Ground-state bootstrap of a Kerr oscillator with three- and four-photon driving

A bosonic mode a has, with no cut-off on the number of quanta,
  H = 0.25a†³a³ − 0.5a†²a² − a†a − 0.25(a†³ + a³) + 0.25(a†⁴ + a⁴).
Bound its lowest eigenvalue E₀ on both sides.

Bounds, including derived ones, are rounded outwards (lower ones down, upper ones up). Widths and growth factors come from the printed numbers.

Means are taken in a ground state, averaged over complex conjugation, so they are real. The equation of motion is
  [a, H] = 0.75a†²a³ + a†³ − a†a² − 0.75a†² − a
For y(m, n) = ⟨a†ᵐaⁿ⟩, stationarity is the recursion
  0.75(m − n) y(m + 2, n + 2) − n y(m + 3, n − 1) + 0.25(m − n)(3m + 3n − 7) y(m + 1, n + 1) + m y(m − 1, n + 3) + 0.75n y(m + 2, n − 1) − 0.75m y(m − 1, n + 2) − 1.5n(n − 1) y(m + 2, n − 2) + 0.25(m − n)(m² + mn + n² − 5m − 5n) y(m, n) + 1.5m(m − 1) y(m − 2, n + 2) + 0.75n(n − 1) y(m + 1, n − 2) − 0.75m(m − 1) y(m − 2, n + 1) − n(n − 2)(n − 1) y(m + 1, n − 3) + m(m − 2)(m − 1) y(m − 3, n + 1) + 0.25n(n − 2)(n − 1) y(m, n − 3) − 0.25m(m − 2)(m − 1) y(m − 3, n) − 0.25n(n − 3)(n − 2)(n − 1) y(m, n − 4) + 0.25m(m − 3)(m − 2)(m − 1) y(m − 4, n) = 0
Some of its first cases, as ⟨[O, H]⟩ = 0, are
  O = a: 0.75⟨a†²a³⟩ + ⟨a³⟩ − ⟨a†a²⟩ − 0.75⟨a²⟩ − ⟨a⟩ = 0
  O = a²: 1.5⟨a†²a⁴⟩ + 1.5⟨a†a³⟩ − 1.5⟨a†a²⟩ − 1.5⟨a⟩ = 0
  O = a†a²: 0.75⟨a†³a⁴⟩ − ⟨a⁵⟩ + 2⟨a†a⁴⟩ + 0.5⟨a†²a³⟩ + 0.75⟨a⁴⟩ − 1.5⟨a†a³⟩ + 3⟨a³⟩ − 2⟨a†a²⟩ − 1.5⟨a²⟩ = 0
  O = a³: 2.25⟨a†²a⁵⟩ + 1.5⟨a†a⁴⟩ + 3⟨a†²a³⟩ − 2.25⟨a†²a²⟩ − 4.5⟨a³⟩ + 9⟨a†a²⟩ − 4.5⟨a†a⟩ + 6⟨a⟩ − 1.5 = 0
No operator lowers the ground energy, so ⟨O†[H, O]⟩ ≥ 0:
  O = a: −0.75⟨a†³a³⟩ − ⟨a⁴⟩ + ⟨a†²a²⟩ + 0.75⟨a³⟩ + ⟨a†a⟩ ≥ 0
  O = a†: 0.75⟨a†³a³⟩ + ⟨a⁴⟩ + 1.25⟨a†²a²⟩ − 0.75⟨a³⟩ − 3⟨a†a⟩ − 1 ≥ 0
  O = a†a: −4⟨a⁴⟩ + 2.25⟨a³⟩ ≥ 0
  O = a²: −1.5⟨a†⁴a⁴⟩ − 2⟨a†a⁵⟩ + 0.5⟨a†³a³⟩ + 1.5⟨a†a⁴⟩ − 3⟨a⁴⟩ + 3⟨a†²a²⟩ + 1.5⟨a³⟩ ≥ 0
  O = a†²: 1.5⟨a†⁴a⁴⟩ + 2⟨a†a⁵⟩ + 11.5⟨a†³a³⟩ − 1.5⟨a†a⁴⟩ + 7⟨a⁴⟩ + 12⟨a†²a²⟩ − 4.5⟨a³⟩ − 15⟨a†a⟩ − 6 ≥ 0

For a short certificate, H equals −9.3 + v†Gv, where the positive pivots of G's Gaussian elimination show that it is a sum of squares:
  v = (a³, a†a², a†²a, a†³, a†a, a, a†, 1), G = [0.056088, 0.003928, −0.03113, 0, 0.03177, −0.04058, 0.2274, −0.3086; 0.003928, 0.15, 0.00055, 0.03113, −0.05259, −0.387554, 0.0538, 0.2905; −0.03113, 0.00055, 0.03596, −0.004478, 0.05259, −0.017302, −0.2074, −0.1375; 0, 0.03113, −0.004478, 0.007952, −0.03177, −0.07079, 0.02985, 0.15391; 0.03177, −0.05259, 0.05259, −0.03177, 0.3245, −0.01029, −0.1953, −1.542; −0.04058, −0.387554, −0.017302, −0.07079, −0.01029, 1.079044, −0.116482, −0.0095; 0.2274, 0.0538, −0.2074, 0.02985, −0.1953, −0.116482, 1.295, 0.2048; −0.3086, 0.2905, −0.1375, 0.15391, −1.542, −0.0095, 0.2048, 7.957288], pivots ≈ 0.056, 0.15, 0.019, 1.1×10⁻⁴, 0.0038, 0.0025, 0.0020, 0.11
So E₀ ≥ −9.3.

By themselves, squares O†O with O above degree 3 add nothing, since their leading terms can't cancel. They count in the rows that impose both ⟨O†O⟩ ≥ 0 and ⟨O†[H, O]⟩ ≥ 0. The table has the least and greatest ⟨H⟩ that the constraints allow, for all O up to a degree, from exactly checked semidefinite duals. The width between them is relative to 0.600, the best upper bound's gain over the best coherent state, whose energy is about −7.551.

constraints | free moments | lower | upper | width | seconds
squares only | 15 | −8.799 | none | — | 0.02
both, degree 3 | 19 | −8.799 | −0.559 | 14 | 0.06
both, degree 4 | 24 | −8.264 | −0.975 | 12 | 0.1
both, degree 5 | 29 | −8.1599 | −5.065 | 5.2 | 0.2
both, degree 6 | 34 | −8.1511000 | −6.653 | 2.5 | 0.6
both, degree 7 | 39 | −8.151098608 | −7.964 | 0.31 | 1
both, degree 8 | 44 | −8.151098608 | −8.151098606 | 3.3×10⁻⁹ | 3

A trial state with 70 oscillator states gives E₀ ≤ −8.151098607. With constraints left out at degree 7, and a looser tolerance that alone can cost up to 7×10⁻⁹, each bound's distance from the opposite end of the best interval, [−8.151098608, −8.151098607], grows by the factor in brackets:

restriction | lower | upper
O above degree 3 only annihilates | −8.306 (×1.5×10⁸) | −1.838 (×34)
O above degree 3 has at most one creation operator | −8.174 (×2.3×10⁷) | −4.381 (×20)
⟨O†[H, O]⟩ ≥ 0 only to degree 6, stationarity kept | −8.151098610 (×3.0) | −7.548 (×3.2)
⟨O†O⟩ only to degree 6 | −8.151098611 (×4.0) | −7.619 (×2.8)

With ⟨H⟩ at most the trial state's energy, the constraints bound other means, beside uncertified values.

mean of | certified at degree 7 | an optimum with squares only
a†a | [3.77480, 3.77481] | 4.01
a†²a² | [12.52578, 12.52579] | 13.32
a† + a | [−2.55028, −2.55027] | −2.02
a†² + a² | [−0.61498, −0.61497] | −0.56

The best coherent state, rounded to a = −1.2 + 1.4i, gives E₀ ≤ −7.527. The ratio ⟨a†²a²⟩/⟨a†a⟩² is in [0.8790, 0.8791], so the number distribution is narrower than Poisson's.